Is Seidl's plan optimal for three electrons with a softened Coulomb repulsion?

On a continuous line, the unit cells from x = 0 to 9 have constant densities ρ = A 0.9, B 0.65, C 0.45, D 0.35, E 0.25, F 0.15, G 0.1, H 0.1, J 0.05. Pairs at distance d repel with w = 1/√(d² + 30.25). V is the least mean repulsion of any plan, a joint distribution of the 3 positions with density ρ.

Bounds on V are rounded outwards (lower ones down, upper ones up), and percentages come from the printed numbers. Numbers after “at least” are rounded down, and those after “within” up, as is the constant κ.

With ∫xρ = 7.55 and ∫x²ρ = 32.10, the mean d² of a pair is at most (32.10 − 57/3) = 13.1, which would need a fixed centre of mass. As w is falling and convex in d², V ≥ 0.455.

The running totals of ρ are 0.9, 1.55, 2, 2.35, 2.6, 2.75, 2.85, 2.95, 3. Seidl's plan puts particles where they reach t, t + 1 and t + 2, for t uniform in (0, 1), moving linearly through
t | positions | repulsion, at the unrounded positions
0 | 0, 1.15, 3 | 0.510
0.35 | 0.39, 1.69, 4 | 0.497
0.55 | 0.61, 2, 4.8 | 0.483
0.6 | 0.67, 2.11, 5 | 0.480
0.75 | 0.83, 2.44, 6 | 0.460
0.85 | 0.94, 2.67, 7 | 0.439
0.9 | 1, 2.78, 7.5 | 0.428
0.95 | 1.08, 2.89, 8 | 0.419
1 | 1.15, 3, 9 | 0.400
Integrating over t gives V ≤ 0.4768612. The plan would be optimal if w were convex in d, but w is concave below d ≈ 3.89. The tangent at d = 7 stays under w down to 0, and using it on that stretch makes w convex and gives V ≥ 0.4572089. The two differ because neighbours come within 1.16.

A plan on cell centres becomes a continuous one, with the same distances, when all particles slide together across their cells. This one gives V ≤ 0.4751:
probability | cells | d | repulsion, rounded
0.15 | ABE | 1, 4, 3 | 0.1789 + 0.1470 + 0.1596 = 0.4855
0.15 | ABF | 1, 5, 4 | 0.1789 + 0.1345 + 0.1470 = 0.4604
0.1 | ABG | 1, 6, 5 | 0.1789 + 0.1229 + 0.1345 = 0.4363
0.05 | ABH | 1, 7, 6 | 0.1789 + 0.1123 + 0.1229 = 0.4141
0.35 | ACD | 2, 3, 1 | 0.1709 + 0.1596 + 0.1789 = 0.5094
0.1 | ACE | 2, 4, 2 | 0.1709 + 0.1470 + 0.1709 = 0.4888
0.05 | BBH | 0, 6, 6 | 0.1818 + 0.1229 + 0.1229 = 0.4276
0.05 | BBJ | 0, 7, 7 | 0.1818 + 0.1123 + 0.1123 = 0.4064

For a lower bound, take any plan and round each coordinate up or down at random, independently and without bias, to a mesh of spacing h. That adds a variance of h²/6 on average, so if w″ ≤ κ the repulsion rises by at most κh²/6 for each pair, or κh²/2 in all. Here w″ peaks at d² = 45.375, and κ = 0.00122 suffices. Whatever the plan, each cell's weight goes equally to its ends, giving node occupations m. So for any potential u on the nodes, the rounded plan costs at least the mesh bound, Σmu + min(repulsion − Σu), minimized over all their configurations. For h = 1, with an optimal u rounded:
x = 0, 1, 2, 3, 4, 5, 6, 7, 8, 9: m = 0.45, 0.775, 0.55, 0.4, 0.3, 0.2, 0.125, 0.1, 0.075, 0.025; u = 0.1037, 0.1243, 0.1339, 0.1307, 0.1152, 0.0913, 0.0662, 0.0421, 0.0199, 0
Rounded down, Σmu is 0.33572 and the minimum is 0.13594, with particles at 0, 3 and 4.

Finer meshes, with upper bounds from sliding plans across cells of side h (the best of which stands for V in gap/V), give
h | nodes | mesh bound | κh²/2, rounded up | V ≥ | V ≤ | gap/V | time
1 | 10 | 0.4716 | 0.0007 | 0.4709 | 0.4751 | 0.89% | 0.01 s
1/2 | 19 | 0.47299 | 0.00016 | 0.47283 | 0.47383 | 0.21% | 0.01 s
1/4 | 37 | 0.473316 | 0.000039 | 0.473277 | 0.473527 | 0.053% | 0.02 s
1/8 | 73 | 0.473401 | 0.000010 | 0.473391 | 0.473455 | 0.014% | 0.07 s
1/16 | 145 | 0.4734227 | 0.0000024 | 0.4734203 | 0.4734358 | 0.0033% | 0.3 s
1/32 | 289 | 0.4734279 | 0.0000006 | 0.4734273 | 0.4734313 | 0.00084% | 1 s

In the finest mesh plan, particles can coincide, and the centre of mass has variance 0.24, against 0.64 in Seidl's. A particle's mean distance to its nearest neighbour, by its cell, is (uncertified)
cell | A | B | C | D | E | F | G | H | J
Seidl's plan | 1.39 | 1.35 | 1.63 | 2.08 | 2.61 | 3.22 | 3.94 | 4.72 | 5.56
mesh plan | 1.57 | 0.68 | 1.06 | 0.89 | 2.56 | 4.04 | 5.26 | 5.92 | 6.64

The best of these bounds are 0.4734273 ≤ V ≤ 0.4734313, so Seidl's plan is too high by at least 0.72%. Changing the range in w = 1/√(d² + s), and taking the better of the mesh h = 1/16 and the bounds from Seidl's plan:
s | V ≥ | V ≤ | Seidl's plan | which is
2.25 | 1.02230 | 1.02247 | 1.02247 | within 0.017%, but not proved optimal
12.25 | 0.65919 | 0.65924 | 0.66278 | too high by at least 0.53%
81 | 0.312474 | 0.312479 | 0.314075 | too high by at least 0.51%
272.25 | 0.1778566 | 0.1778577 | 0.1783028 | too high by at least 0.25%